Electron capture from Li²⁺ (n = 3) into S¹⁵⁺ (n = 12)

An electron in ℝ³ has H = −½Δ − 16/r_A − 3/r_B in atomic units, with A and B fixed R apart. In ξ = (r_A+r_B)/R and η = (r_B−r_A)/R, the level 12nπ of SLi¹⁸⁺ has axial angular momentum m = 1, one node in ξ and 9 nodes in η, and 13oπ has one more in η (the names are those of the united atom). How close do their energies E come for 20 ≤ R ≤ 35?

Bounds are rounded outwards (lower ones down, upper ones up). Percentages and the tables' bounds on the gap come from the printed numbers.

A's n = 12 parabolic state with n₁ = 1, n₂ = 9 has E ≈ −8/9 − 3/R − 27/R² − 6507/(32R³), and B's n = 3 state with n₂ = 0 has E ≈ −1/2 − 16/R + 24/R² + 16/R³. To order 1/R these uncertified curves meet at 13/(7/18) = 33.4, and with all their terms at 28.0. Their combinations have 9 + 0 = 9 or 10 nodes in η.

With E = −2p²/R², 2r_Ar_B(H−E) is the sum of X = −∂(ξ²−1)∂ + 1/(ξ²−1) + p²(ξ²−1) − 19Rξ on ξ > 1 and Y = −∂(1−η²)∂ + 1/(1−η²) + p²(1−η²) − 13Rη on |η| < 1. Both levels use X's second eigenvalue α, with Y's tenth or eleventh β. Those never coincide, so 12nπ and 13oπ can't cross. As α + β grows with p and vanishes at a level, the level is above a trial energy exactly when α + β > 0 there. On Laguerre and Legendre series, X and Y are diagonal plus a sum of squares. Dropping the squares beyond a cut gives exact floors under α and β, and zeroing the coefficients beyond it gives ceilings.
At R = 28.02 and p = 20.2365, 12nπ has α ≤ −421.07 and β ≤ 421.06, so α + β ≤ −0.01, and 13oπ has α ≥ −421.077 and β ≥ 421.083, so α + β ≥ 0.006. In Y, 409.5(1−η²) − 364.3η crests at η = −0.44 with the value 490.5, 69.4 above 12nπ's β ≈ 421.1, so the electron has to tunnel from B to A.

At 28.02, cuts at N Laguerre and L Legendre terms give:
N | L | 12nπ | 13oπ | apart by at least | time
3 | 23 | [−1.72, −1.03] | [−1.43, −0.95] | overlap | 10 ms
4 | 26 | [−1.24, −1.04] | [−1.08, −1.01] | overlap | 10 ms
4 | 29 | [−1.059, −1.042] | [−1.051, −1.040] | overlap | 20 ms
5 | 32 | [−1.04362, −1.04322] | [−1.04334, −1.04310] | overlap | 20 ms
6 | 35 | [−1.043266, −1.043262] | [−1.043165, −1.043161] | 0.000097 | 20 ms
7 | 38 | [−1.043263, −1.043262] | [−1.043162, −1.043161] | 0.0001 | 20 ms

From 20 to 35 the two trade places. The last column has each one's probability (uncertified) of being on B's side of the crest in Y's potential.
R | 12nπ | 13oπ | gap ≤ | on B
20 | [−1.251, −1.250] | [−1.157, −1.156] | 0.095 | 0.98, 0.11
28 | [−1.04360, −1.04359] | [−1.04336, −1.04335] | 0.00025 | 0.95, 0.05
28.015 | [−1.04334, −1.04333] | [−1.04323, −1.04322] | 0.00012 | 0.74, 0.26
28.02 | [−1.0432630, −1.0432629] | [−1.0431619, −1.0431618] | 0.000102 | 0.51, 0.49
28.025 | [−1.04321, −1.04320] | [−1.04309, −1.04308] | 0.00013 | 0.27, 0.73
28.04 | [−1.04307, −1.04306] | [−1.04284, −1.04283] | 0.00024 | 0.05, 0.95
35 | [−1.003, −1.002] | [−0.939, −0.938] | 0.065 | <0.01, >0.99

A table says nothing between its rows, but the product RE falls as R grows, by the virial theorem. So on a stretch [x, y] the gap is at least (y × 13oπ's floor at y − x × 12nπ's ceiling at x)/y. For instance,
on [33, 35], (33×1.011 − 35×0.939)/35 ≥ 0.0142;
on [31.6, 33], (31.6×1.019 − 33×0.965)/33 ≥ 0.0107;
on [30.6, 31.6], (30.6×1.025 − 31.6×0.984)/31.6 ≥ 0.00856;
on [28.0209, 28.0222], (28.0209×1.043251 − 28.0222×1.043132)/28.0222 ≥ 7.06×10⁻⁵;
on [28.0196, 28.0209], (28.0196×1.043268 − 28.0209×1.04315)/28.0209 ≥ 6.95×10⁻⁵;
on [28.0182, 28.0196], (28.0182×1.043288 − 28.0196×1.043168)/28.0196 ≥ 6.78×10⁻⁵;
on [21.3, 23.2], (21.3×1.206 − 23.2×1.095)/23.2 ≥ 0.0122;
on [20, 21.3], (20×1.25 − 21.3×1.128)/21.3 ≥ 0.0457.
52 stretches prove a gap of at least 6.00×10⁻⁵, 79 stretches (2.2 s) prove 9.30×10⁻⁵, and 138 stretches (3.9 s) prove 9.95×10⁻⁵. So the least gap is in [9.95×10⁻⁵, 0.000102], which fixes it to 2.5%; its top end is 0.020% of Li²⁺'s n = 3 binding energy.

The slopes of the two series differ by 13/R² − 102/R³ − 658/R⁴ = 0.0109 at R = 28.0. With that, Landau–Zener theory (no bound) gives even odds of capture in one passage at the radial speed π(0.000102)²/(2 ln 2 × 0.0109) = 2.2×10⁻⁶.